How a Zeeman field on C5 polarizes the rest of 1H-1,2,4-triazole

1H-1,2,4-Triazole, C₂H₃N₃, is the planar ring NH–N–CH–N–CH, numbered 1 to 5 in that order. The ring atoms lie on a circle in the yz plane, with z pointing from its centre to N1 and numbers increasing from +z towards +y, and outside bonds are radial. It has N1–N2 = 1.33, N2–C3 = 1.32, C3–N4 = 1.36, N4–C5 = 1.31, C5–N1 = 1.37, N–H = 1.01 and C–H = 1.09 Å. Ĥ is the Coulomb Hamiltonian of 6 π electrons (30 more are frozen) in 5 orbitals: π₁² π₂² π₃² of Hartree–Fock (RHF) in cc-pVDZ, and the 2 virtual π combinations closest to the STO-3G space. Its rounded integrals define a finite-basis problem, not the continuum one. Energies are in Eh, with totals counted from E(RHF) = −240.814 Eh. The Fock levels are π₁ −0.632 (39% on N1), π₂ −0.413 (46% on N4), π₃ −0.366 (37% on N2), π₄ 0.245 (34% on C5) and π₅ 0.326 (37% on C3). Percentages are uncertified weights of orbitals on atoms and, below, of vectors in excitations i → a of the RHF determinant (only the largest are listed).

ψ is the lowest of 50 ¹A′ states (in Cs), with energy E₀. Let O_b be the π spin S_z on atom b, in Löwdin-orthogonalized projections of the valence STO-3G functions. Adding −εO_a to Ĥ, where a is C5, changes ⟨O_b⟩ by εR_b to first order. Bound R_b, first when b is N4. Bounds are rounded outwards. Widths are taken from the printed bounds; other table entries, intermediate steps and diagnostics use unrounded values.

As an exception, the self-response's ratio to the uncoupled one comes from the printed numbers. Its range is rounded outwards.

R_b = 2⟨f|K⁻¹|g⟩, where K = Ĥ − E₀, and f and g are O_aψ and O_bψ, both triplets. An untimed diagonalization, then verified, supplies ψ and the gap in K ⪰ Δ for each symmetry in which f has a part:
symmetry | states | lowest state | Δ | f consists of | ‖f‖ | ‖g‖ | ⟨f, g⟩
³A′ | 45 | 83% π₃ → π₄ | 0.220 | 38% π₃ → π₄ and 20% π₁ → π₄ | 0.396 | 0.3886 | −0.0987

For any x and y, with residuals r = f − Kx and s = g − Ky, J = ⟨f, y⟩ + ⟨x, s⟩ is off by ⟨r|K⁻¹|s⟩. As ‖2K⁻¹ − 1/Δ‖ ≤ 1/Δ, R_b lies in 2J + (⟨r, s⟩ ± ‖r‖‖s‖)/Δ (Barnsley–Robinson). With x = y = 0 this is (−0.09868 ± 0.3960×0.3886)/0.220 ≈ [−1.15, 0.26]. Taking x = f/ω, with f's mean excitation energy ω = 0.301, and y likewise, gives −0.6891 + (−0.01111 ± 0.1489×0.1170)/0.220 ≈ [−0.82, −0.66]. Later rows make J stationary in larger spaces: the span of O_cψ over all atoms c, or excitations of the determinant. Widths are relative to the uncertified R_b = −0.740.
x and y | dimension | ms | 2J | centre shift | ± | R_b | relative width | R_a
x = y = 0 | 0 | 0.9 | 0 | −0.449 | 0.7 | [−1.15, 0.26] | 191% | [0.00, 1.43]
x ∝ f, y ∝ g | 1 | 0.9 | −0.689 | −0.051 | 0.079 | [−0.82, −0.66] | 22% | [1.04, 1.25]
span of all O_cψ | 4 | 1 | −0.701 | −0.054 | 0.069 | [−0.83, −0.68] | 20% | [1.07, 1.25]
singles | 6 | 1 | −0.624 | −0.258 | 0.371 | [−1.26, −0.51] | 101% | [0.94, 1.73]
up to doubles | 24 | 1 | −0.635 | −0.25 | 0.299 | [−1.19, −0.58] | 82% | [1.01, 1.62]
up to triples | 42 | 1 | −0.7395 | −0.00114 | 0.00119 | [−0.7419, −0.7394] | 0.34% | [1.1372, 1.1420]

The 4 vectors made from the correlated ψ give an interval 4.1 times narrower than the 24 excitations of the determinant.

For all atoms, beside the uncertified sum over uncoupled RHF orbitals:
b | bonds from C5 | ⟨f, g⟩ | uncoupled | x ∝ f, y ∝ g | span of all O_cψ | up to triples | first of all the trial spaces to fix the sign
C5 | 0 | 0.1568 | 0.351 | [1.04, 1.25] | [1.07, 1.25] | [1.1372, 1.1420] | x ∝ f, y ∝ g
N1 | 1 | −0.0470 | −0.098 | [−0.33, −0.20] | [−0.316, −0.216] | [−0.2634, −0.2608] | x ∝ f, y ∝ g
N4 | 1 | −0.0987 | −0.185 | [−0.82, −0.66] | [−0.83, −0.68] | [−0.7419, −0.7394] | x ∝ f, y ∝ g
N2 | 2 | −0.0242 | −0.067 | [−0.45, −0.23] | [−0.47, −0.28] | [−0.3623, −0.3584] | x ∝ f, y ∝ g
C3 | 2 | 0.0130 | −0.001 | [0.10, 0.32] | [0.14, 0.33] | [0.2223, 0.2247] | x ∝ f, y ∝ g

Alternation of the sign with the number of bonds provably fails at N2. By the best bounds on R_a, the self-response is 3.23 to 3.26 times the uncoupled one.